The minimal polynomial of a compass model on a tetrahedron

Each site has a spin ½ with Pauli matrices X, Y, Z, and a string is a product of these. Without writing a matrix, find the lowest eigenvalue E₀ of
  (a) H = −3Z₁Z₂ + X₁X₃ − 3Y₁Y₄ + Y₂Y₃ − 3X₂X₄ + Z₃Z₄
  (b) H = 2X₁X₂ + Z₁Z₃ + 2Y₁Y₄ + Y₂Y₃ + 2Z₂Z₄ + X₃X₄

(a) In H², only commuting pairs leave cross terms:
  2(−3Z₁Z₂)(Z₃Z₄) = −6Z₁Z₂Z₃Z₄
  2(X₁X₃)(−3X₂X₄) = −6X₁X₂X₃X₄
  2(−3Y₁Y₄)(Y₂Y₃) = −6Y₁Y₂Y₃Y₄
Multiplying on,
  H² = 30 − 6Z₁Z₂Z₃Z₄ − 6X₁X₂X₃X₄ − 6Y₁Y₂Y₃Y₄
  H³ = −96Z₁Z₂ + 48X₁X₃ − 96Y₁Y₄ + 48Y₂Y₃ − 96X₂X₄ + 48Z₃Z₄ − 12Y₁Z₂Y₃Z₄ − 12X₁Z₂Z₃X₄ − 12Z₁X₂X₃Z₄ − 12Z₁Y₂Z₃Y₄ − 12Y₁Y₂X₃X₄ − 12X₁X₂Y₃Y₄
  H⁴ = 1008 − 288Z₁Z₂Z₃Z₄ − 288X₁X₂X₃X₄ − 288Y₁Y₂Y₃Y₄

Try H⁴ = a + bH + cH² + dH³. Four of the coefficients require
  Z₁Z₂Z₃Z₄: −6c = −288
  Y₁Z₂Y₃Z₄: −12d = 0
  constant: a + 30c = 1008
  Z₁Z₂: −3b − 96d = 0
The only solution is a = −432, b = 0, c = 48, d = 0, and it fits every string. No lower degree works, so the eigenvalues are exactly the roots of x⁴ − 48x² + 432 = (x − 6)(x + 6)(x² − 12). The factor x² − 12 first vanishes at −2√3 ≈ −3.46. The lowest root is −6.

Dividing out that root leaves q(x) = x³ − 6x² − 12x + 72, with q(E₀) = −288, and the projector on the lowest level is
  q(H)/q(E₀) = (3/8)[1 + (5/9)Z₁Z₂ − (1/3)X₁X₃ + (5/9)Y₁Y₄ − (1/3)Y₂Y₃ + (5/9)X₂X₄ − (1/3)Z₃Z₄ − (1/3)Z₁Z₂Z₃Z₄ − (1/3)X₁X₂X₃X₄ − (1/3)Y₁Y₂Y₃Y₄ + (1/9)Y₁Z₂Y₃Z₄ + (1/9)X₁Z₂Z₃X₄ + (1/9)Z₁X₂X₃Z₄ + (1/9)Z₁Y₂Z₃Y₄ + (1/9)Y₁Y₂X₃X₄ + (1/9)X₁X₂Y₃Y₄].
Its trace is 16·(3/8) = 6, the number of ground states, and each coefficient in the bracket is that string's mean over them. As a check, ⟨H⟩ = −3·(5/9) − 1/3 − 3·(5/9) − 1/3 − 3·(5/9) − 1/3 = −6.

(b) The cross terms are
  2(2X₁X₂)(X₃X₄) = 4X₁X₂X₃X₄
  2(Z₁Z₃)(2Z₂Z₄) = 4Z₁Z₂Z₃Z₄
  2(2Y₁Y₄)(Y₂Y₃) = 4Y₁Y₂Y₃Y₄
Multiplying on,
  H² = 15 + 4X₁X₂X₃X₄ + 4Z₁Z₂Z₃Z₄ + 4Y₁Y₂Y₃Y₄
  H³ = 34X₁X₂ + 23Z₁Z₃ + 34Y₁Y₄ + 23Y₂Y₃ + 34Z₂Z₄ + 23X₃X₄ − 12Y₁X₂Y₃X₄ − 12Z₁X₂X₃Z₄ − 12X₁Z₂Z₃X₄ − 12X₁Y₂X₃Y₄ − 12Y₁Y₂Z₃Z₄ − 12Z₁Z₂Y₃Y₄
  H⁴ = 273 + 152X₁X₂X₃X₄ + 152Z₁Z₂Z₃Z₄ + 152Y₁Y₂Y₃Y₄

Try H⁴ = a + bH + cH² + dH³. Four of the coefficients require
  X₁X₂X₃X₄: 4c = 152
  Y₁X₂Y₃X₄: −12d = 0
  constant: a + 15c = 273
  X₁X₂: 2b + 34d = 0
The only solution is a = −297, b = 0, c = 38, d = 0, which fits every string and gives x⁴ − 38x² + 297 = (x² − 27)(x² − 11). The factor x² − 27 first vanishes at −3√3 ≈ −5.20 and x² − 11 first vanishes at −√11 ≈ −3.32. The lowest root is −3√3 ≈ −5.1962.

Now q(x) = x³ − 3√3 x² − 11x + 33√3, with q(E₀) = −96√3, and
  q(H)/q(E₀) = (1/8)[1 − (√3/3)X₁X₂ − (√3/3)Z₁Z₃ − (√3/3)Y₁Y₄ − (√3/3)Y₂Y₃ − (√3/3)Z₂Z₄ − (√3/3)X₃X₄ + X₁X₂X₃X₄ + Z₁Z₂Z₃Z₄ + Y₁Y₂Y₃Y₄ + (√3/3)Y₁X₂Y₃X₄ + (√3/3)Z₁X₂X₃Z₄ + (√3/3)X₁Z₂Z₃X₄ + (√3/3)X₁Y₂X₃Y₄ + (√3/3)Y₁Y₂Z₃Z₄ + (√3/3)Z₁Z₂Y₃Y₄].
Its trace is 16·(1/8) = 2. As a check, ⟨H⟩ = 2·(−√3/3) − √3/3 + 2·(−√3/3) − √3/3 + 2·(−√3/3) − √3/3 = −3√3.